Boundary terms in a cluster bound for the Hubbard model on a two-dimensional net with pentagons, 8-rings and four sites per cell at n = 1

Spin-½ electrons move on an infinite two-dimensional lattice with sites A, B, C and D in each cell. Each cell's bonds, with the far end's cell offset in brackets, are of four types:
  α: A–C, C–A(1,1)
  β: B–C
  γ: C–D, C–D(1,0)
  δ: B–B(1,0)
Coordination numbers are 2 for A and D, 3 for B, and 5 for C.

  H = −Σ_bonds t T_ij + Σ_sites U d_i,

with T_ij = Σ_σ (c†_iσ c_jσ + h.c.), n_i = n_i↑ + n_i↓ and d_i = n_i↑ n_i↓. Here t = 1 and U = 2. There is n = 1 electron per site, and e is the ground-state energy per site.

Take the clusters I = B00 C00 B10 D10 and II = A00 C00 C10 D10, with sites numbered 1 to 4 in that order. Sites are named by position, so B10 is site B of cell (1,0). Which equalities between the means of equivalent operators raise their lower bound on e most, starting from equal weights?

Bounds are rounded outwards (lower ones down, upper ones up). Gaps and percentages come from the printed numbers.

Averaging a ground state over the lattice's symmetries keeps its energy and gives equivalent terms equal means. So if a cluster operator h has the same total coefficient, for each type of term, as one cell of H − μ Σ n_i, then 4e − 4μ = ⟨h⟩, which is at least the lowest level λ of h over all sectors of particle number and Sᶻ. Each bound has its own best μ, and a cluster's means refer to a mixture of the lowest states of h with the right density. Cluster I has the bonds β 12, γ 24, δ 13. Cluster II has the bonds α 12, γ 24 34. Equal weights on all their symmetric copies give
  h on I = −(T_12 + T_13) − 0.4 T_24 + (d_1 + d_3) + 0.4 d_2 + (2/3) d_4 − μ[0.5(n_1 + n_3) + 0.2 n_2 + (1/3) n_4],
  h on II = −2 T_12 − 0.8(T_24 + T_34) + 2 d_1 + 0.8(d_2 + d_3) + (4/3) d_4 − μ[n_1 + 0.4(n_2 + n_3) + (2/3) n_4],
and, adding the two λ, e ≥ −1.8739 at μ ≈ 1.00. The largest sector has 36 states. Some of the means that should agree are (uncertified)
  d_1 in I 0.215, d_3 in I 0.181;
  d_2 in I 0.209, d_2 in II 0.212, d_3 in II 0.175;
  d_4 in I 0.154, d_4 in II 0.181;
  T_24 in I 1.507, T_24 in II 0.528, T_34 in II 1.837.

Upper bounds come from trial states. Uncorrelated sites, filled at random so as to minimize just the on-site terms, have energy 0. A Hartree–Fock state (local spins up to 0.31, a net spin of 0.13 per site) gives e ≤ −0.9386. Separate strips holding 8/9 of the bonds, in matrix-product states of bond dimension 50, give e ≤ −0.8238. A gap is the distance from a lower bound to −0.9386, relative to the energy 0.9386 gained over the uncorrelated sites.

If operators F and G are equivalent in the lattice, a multiple of F − G may be added to h, and the best one forces ⟨F⟩ = ⟨G⟩. We write S_i for the spin at i, X_ij = Σ_σ (c†_iσ c_jσ + h.c.) n_i,−σ and Y_ij = Σ_σ (c†_iσ c_jσ + h.c.)(n_i,−σ − n_j,−σ)². For the five types of operator whose means disagree most, among simple ones on up to three orbitals, imposing just the most violated relation gives
  Y_34 in II − Y_24 in II, with mean 1.477: e ≥ −1.7336;
  n_3 T_14 in I − n_1 T_34 in I, with mean 1.365: e ≥ −1.8295;
  n_2 T_34 in II − n_3 T_24 in II, with mean 1.309: e ≥ −1.7873;
  T_34 in II − T_24 in II, with mean 1.309: e ≥ −1.7531;
  T_14 in I − T_34 in I, with mean 1.031: e ≥ −1.8253.
Each step below makes such trials and keeps the best, reoptimizing all coefficients. An arrow is a translation, and ~ another symmetry.
step | F | G | their sites | ⟨F⟩, ⟨G⟩ before | both after | lower bound | its rise as a share of the starting gap
1 | Y_34 in II | Y_24 in II | C10 D10 ~ C00 D10 | 1.772, 0.295 | 0.875 | −1.7336 | 15%
2 | T_14 in I | T_34 in I | B00 D10 ~ B10 D10 | 0.000, −1.031 | −0.223 | −1.6852 | 5.2%
3 | S_2·S_4 in II | S_3·S_4 in II | C00 D10 ~ C10 D10 | −0.165, −0.436 | −0.143 | −1.6676 | 1.9%
4 | S_1·S_4 in I | S_3·S_4 in I | B00 D10 ~ B10 D10 | 0.057, −0.298 | −0.009 | −1.6584 | 1.0%
5 | X_41 in I | X_43 in I | D10 B00 ~ D10 B10 | −0.023, −0.246 | −0.321 | −1.6553 | 0.3%
6 | X_24 in I | X_24 in II | C00 D10 → C00 D10 | 0.815, 0.482 | 0.531 | −1.6510 | 0.5%
7 | n_2 n_4 in I | n_3 n_4 in II | C00 D10 ~ C10 D10 | 1.069, 0.783 | 0.929 | −1.6475 | 0.4%
8 | T_34 in II | T_24 in II | C10 D10 ~ C00 D10 | 1.198, 1.013 | 1.091 | −1.6464 | 0.1%
9 | n_1 in I | n_3 in I | B00 → B10 | 1.036, 0.896 | 1.004 | −1.6452 | 0.1%
10 | n_3 d_2 in II | n_2 d_3 in II | C10 C00 ~ C00 C10 | 0.225, 0.160 | 0.232 | −1.6425 | 0.3%
11 | n_3 in II | n_2 in II | C10 → C00 | 1.135, 0.993 | 1.015 | −1.6374 | 0.5%
12 | n_4 d_1 in I | n_4 d_3 in I | D10 B00 ~ D10 B10 | 0.211, 0.158 | 0.195 | −1.6347 | 0.3%

At step 3 the largest mismatch, 0.356 between S_1·S_4 in I and S_3·S_4 in I, would have gained 0.0092, against 0.0176 for the one kept. Steps 1, 2, 3, 4, 5, 6, 7, 10 and 12 bring in operators that h did not contain. Rounded to three decimals, the final certificate, at μ = 0.889, adds to h
  0.101(Y_34 in II − Y_24 in II) + 0.168(T_14 in I − T_34 in I) + 0.506(S_2·S_4 in II − S_3·S_4 in II) + 0.194(S_1·S_4 in I − S_3·S_4 in I) + 0.227(X_41 in I − X_43 in I) + 0.052(X_24 in I − X_24 in II) + 0.103(n_2 n_4 in I − n_3 n_4 in II) + 0.401(T_34 in II − T_24 in II) − 0.101(n_1 in I − n_3 in I) + 0.628(n_3 d_2 in II − n_2 d_3 in II) + 0.237(n_3 in II − n_2 in II) + 0.411(n_4 d_1 in I − n_4 d_3 in I).
With 0, 1, 2, … electrons the lowest levels are about 0.00, −1.84, −3.37, −3.724, −3.724, −3.725, −3.60, −1.70, 0.75 on I; 0.00, −3.05, −5.82, −6.371, −6.371, −6.371, −5.81, −3.14, 0.14 on II. The proved minima give e ≥ [−3.7246 − 6.3711 + 0.889 × 4]/4 ≥ −1.6350. A separate certificate, not shown, has less rounded coefficients, and its own minima over all particle numbers give −1.6347.

Optimizing the weights of H's terms imposes 10 relations and gives −1.6852. Whole families, with P_ij = c†_i↑ c†_i↓ c_j↓ c_j↑ + h.c., S_ij = ½ c†_i σ c_j + h.c. (σ being the Pauli matrices) and R_kij = c†_k↑ c†_k↓ (c_i↓ c_j↑ + c_j↓ c_i↑) + h.c., add to that:
family | more relations | lower bound | share of that gap closed
+ X_ij | 8 | −1.6420 | 5.8%
+ T_ij | 1 | −1.6444 | 5.5%
+ n_k T_ij | 2 | −1.6481 | 5.0%
+ Y_ij | 3 | −1.6558 | 3.9%
+ S_k·S_ij | 2 | −1.6563 | 3.9%
+ d_k T_ij | 2 | −1.6609 | 3.3%
+ R_kij | 2 | −1.6612 | 3.2%
+ S_i·S_j | 3 | −1.6622 | 3.1%
+ n_k S_i·S_j | 2 | −1.6666 | 2.5%
+ P_ij | 3 | −1.6771 | 1.1%
+ n_i n_j | 3 | −1.6792 | 0.8%
+ n_i d_j | 8 | −1.6799 | 0.7%
+ d_k S_i·S_j | 2 | −1.6817 | 0.5%
+ d_i d_j | 3 | −1.6830 | 0.3%
+ the families on up to two orbitals together | 32 | −1.6254 | 8.0%
+ the families on up to three orbitals together | 44 | −1.6251 | 8.0%
The first eight families' largest mismatches at the optimized weights are X_41 in I 0.002 against X_43 in I −0.596; T_14 in I −0.00002 against T_34 in I −1.192; n_3 T_14 in I 0.411 against n_1 T_34 in I −1.192; Y_14 in I −0.00001 against Y_34 in I −0.881; S_3·S_14 in I 0.316 against S_1·S_34 in I 0.00001; d_3 T_14 in I 0.206 against d_1 T_34 in I −0.247; R_134 in I −0.00001 against R_314 in I −0.411; S_1·S_4 in I 0.003 against S_3·S_4 in I −0.250.
The last row took 0.4 s from a warm start, and the twelve chosen relations reach 96% of its gain over their starting point.

The gap 0.6865 of the best bound splits among the terms of H by the difference of their uncertified means:
term | coefficient per site | mean in the bound | in the best trial state | part of the gap
d_i on A | 0.5 | 0.176 | 0.142 | −0.017
d_i on B | 0.5 | 0.195 | 0.254 | 0.030
d_i on C | 0.5 | 0.211 | 0.246 | 0.018
d_i on D | 0.5 | 0.183 | 0.152 | −0.016
T_ij on α bonds | −0.5 | 1.587 | 0.887 | 0.350
T_ij on β bonds | −0.25 | 1.051 | 0.658 | 0.098
T_ij on γ bonds | −0.5 | 1.125 | 0.878 | 0.124
T_ij on δ bonds | −0.25 | 1.552 | 1.154 | 0.100

Result: −1.6251 ≤ e ≤ −0.9386, a gap of 73%. The lower bound comes from adding the families on up to three orbitals together, by a separate certificate that is not shown.